Weighted clusters for the transverse-field Ising ferromagnet on the stacked ruby lattice, J = (−1, −1, −1), h = 6

Spins 1/2 with Pauli matrices X, Y, Z sit on the infinite stacked ruby lattice (identical layers directly above each other). Its 3D cell has six sites (A1 to A6), and A4(0,1,0) is A4 shifted by (0,1,0) cells. Each cell's 18 bonds form three symmetry classes:
class 1, J₁ = −1: A1–A3, A1–A6, A2–A4, A2–A5, A3–A6, A4–A5 (in a layer, making triangles)
class 2, J₂ = −1: A1–A2, A1–A4(0,1,0), A2–A3(−1,0,0), A3–A5(0,1,0), A4–A6(−1,0,0), A5–A6 (in a layer, making hexagons)
class 3, J₃ = −1: A1–A1(0,0,1), A2–A2(0,0,1), A3–A3(0,0,1), A4–A4(0,0,1), A5–A5(0,0,1), A6–A6(0,0,1) (between layers, making chains)
H = Σ J ZᵢZⱼ − h Σ Xᵢ counts each bond once, with h = 6. Bound the ground-state energy per site, e.

Bounds are rounded outwards (lower ones down, upper ones up), and a tiny safety margin can shift even round values. Gaps and percentages come from the printed numbers.

Let z₁, z₂, z₃ be the means of ⟨ZZ⟩ over each class and x that of ⟨X⟩ over the sites. Then e = −z₁ − z₂ − z₃ − 6x. A site's X term anticommutes with its half of its bonds, of norm 3. Their squares add, so e ≥ −√(6² + 3²) ≥ −6.7083.

Any state bounds e from above. These repeat a unit along the given cell vectors, perhaps with commuting or disjoint gates on top, so that interval arithmetic can evaluate them on the infinite lattice.
optimized unit | repeated by | e ≤
six unentangled spins | (1,0,0) (0,1,0) (0,0,1) | −6 + 10⁻⁶
six spins with 18 commuting gates exp(−iθSᶻSᶻ), one a bond, in local axes | (1,0,0) (0,1,0) (0,0,1) | −6.1251
one 12-site cluster | (1,0,0) (0,1,0) (0,0,2) | −6.0821
one 12-site cluster joined by three 4-site gates | (1,0,0) (0,1,0) (0,0,2) | −6.1166

For Anderson's cluster bound, spread one cell's total couplings, −6 for z₁, −6 for z₂, −6 for z₃ and −36 for x, over the matching terms in a cluster, to make an operator W. Averaged over its symmetry copies, ⟨W⟩ = 6e in the ground state, so e ≥ λ/6 for its lowest eigenvalue λ. The weights can be tuned, and other terms added with weights that cancel over equivalent places, since neither changes that average. These are five of 37 clusters tried with tuned weights, each the best trade-off of bound and simplicity in its size range, except II, picked as a weaker contrast:
I, A1 with its six neighbours: A1, A3, A6, A1(0,0,1), A1(0,0,−1), A2, A4(0,1,0)
II, a square with four of its 16 neighbours: A1, A2, A2(0,0,1), A1(0,0,1), A5, A6, A5(0,0,1), A6(0,0,1)
III, A1 with its six neighbours and two further sites: A1, A3, A6, A1(0,0,1), A1(0,0,−1), A2, A4(0,1,0), A5, A5(0,1,0)
IV, A1 with its six neighbours and four further sites: A1, A3, A6, A1(0,0,1), A1(0,0,−1), A2, A4(0,1,0), A3(0,0,1), A3(0,0,−1), A6(0,0,1), A6(0,0,−1)
V, a class-2 bond with its ten neighbours: A1, A2, A5, A6, A3, A4, A3(−1,0,0), A4(0,1,0), A1(0,0,1), A1(0,0,−1), A2(0,0,1), A2(0,0,−1)

The table has certified lower bounds on e, with the number of free weights in brackets. The gap is from a row's best bound to the best trial state's energy, relative to that energy's magnitude, 6.1251.
cluster | sites | bonds by class | equal weights | tuned weights | added pair terms | added three-site terms | gap | seconds
I | 7 | 3+2+2 | −6.4343 | −6.2162 (4) | −6.2161 (6) | −6.2161 (8) | 1.5% | 0.4
II | 8 | 4+4+4 | −6.2788 | none free | none free | none free | 2.5% | 0.2
III | 9 | 5+4+2 | −6.3866 | −6.2054 (7) | −6.1975 (19) | −6.1975 (58) | 1.2% | 1
IV | 11 | 9+2+6 | −6.3777 | −6.1971 (8) | −6.1872 (28) | −6.1872 (146) | 1.0% | 9
V | 12 | 6+6+4 | −6.3378 | −6.1860 (9) | −6.1750 (34) | not run | 0.81% | 5
On V, tuned weights close 71% of the gap from −6.3378 and added pair terms 5.2%. The 7 sites of I beat the 8 of II by 0.0627.

Number the sites of I from 1 to 7. Each row's terms share its weight evenly.
for | terms | equal weight | mean in a ground state of that W | tuned weight
z₁ | 1–2, 1–3 | −4 | 0.293 | −6
z₁ | 2–3 | −2 | 0.265 | 0
z₂ | 1–6, 1–7 | −6 | 0.327 | −6
z₃ | 1–4, 1–5 | −6 | 0.327 | −6
x | 1 | −36/7 | 0.775 | −26.1
x | 2, 3 | −72/7 | 0.935 | −3.3
x | 4, 5 | −72/7 | 0.942 | −3.3
x | 6, 7 | −72/7 | 0.942 | −3.3
Equal weights let x be 0.775 on site 1 but 0.942 on the equivalent site 6. Tuning gives these two terms the weights −26 and −1.7, and both means become 0.939 in a mixture of the tuned W's lowest states. With these rounded weights, interval Cholesky factorization proves W ≥ −37.2967, so e ≥ −6.2162.

The best lower bound is the table's entry for V with added pair terms, whose certificate isn't printed. So −6.1750 ≤ e ≤ −6.1251, which is 0.1251 to 0.1750 below the unentangled state's −6. Quantum Monte Carlo on 1344 sites at temperature 1/10 gives an uncertified −6.1345 ± 0.0016, 81% of the way from the lower bound to the upper.
uncertified mean | optimum of cluster V | best trial state | difference × coefficient in e
z₁ | 0.1589 | 0.0896 | 0.0693
z₂ | 0.1407 | 0.0788 | 0.0619
z₃ | 0.1589 | 0.0788 | 0.0801
x | 0.9528 | 0.9797 | −0.1614
The last column adds up to 0.0499, which is cluster V's gap.

Retuning cluster IV, without added terms, at other values of h gives these bounds, beside its uncertified means:
h | e ≥ | z₁ | z₂ | z₃ | x
0 | −3.0001 | 1.00 | 1.00 | 1.00 | 0.00
2 | −3.3370 | 0.88 | 0.89 | 0.88 | 0.34
4 | −4.4267 | 0.44 | 0.47 | 0.44 | 0.77
8 | −8.1283 | 0.10 | 0.11 | 0.10 | 0.98
10 | −10.0954 | 0.07 | 0.08 | 0.07 | 0.99
14 | −14.0631 | 0.04 | 0.05 | 0.04 | 0.99
Used as a trial state at another h, the original ground state has energy e + (−x)(h − 6), which can't be below that row's bound. Since e ≤ −6.1251, h = 14 gives x ≤ (−14.0631 + 6.1251)/(−8) ≤ 0.993 and h = 4 gives x ≥ (−4.4267 + 6.1251)/2 ≥ 0.849.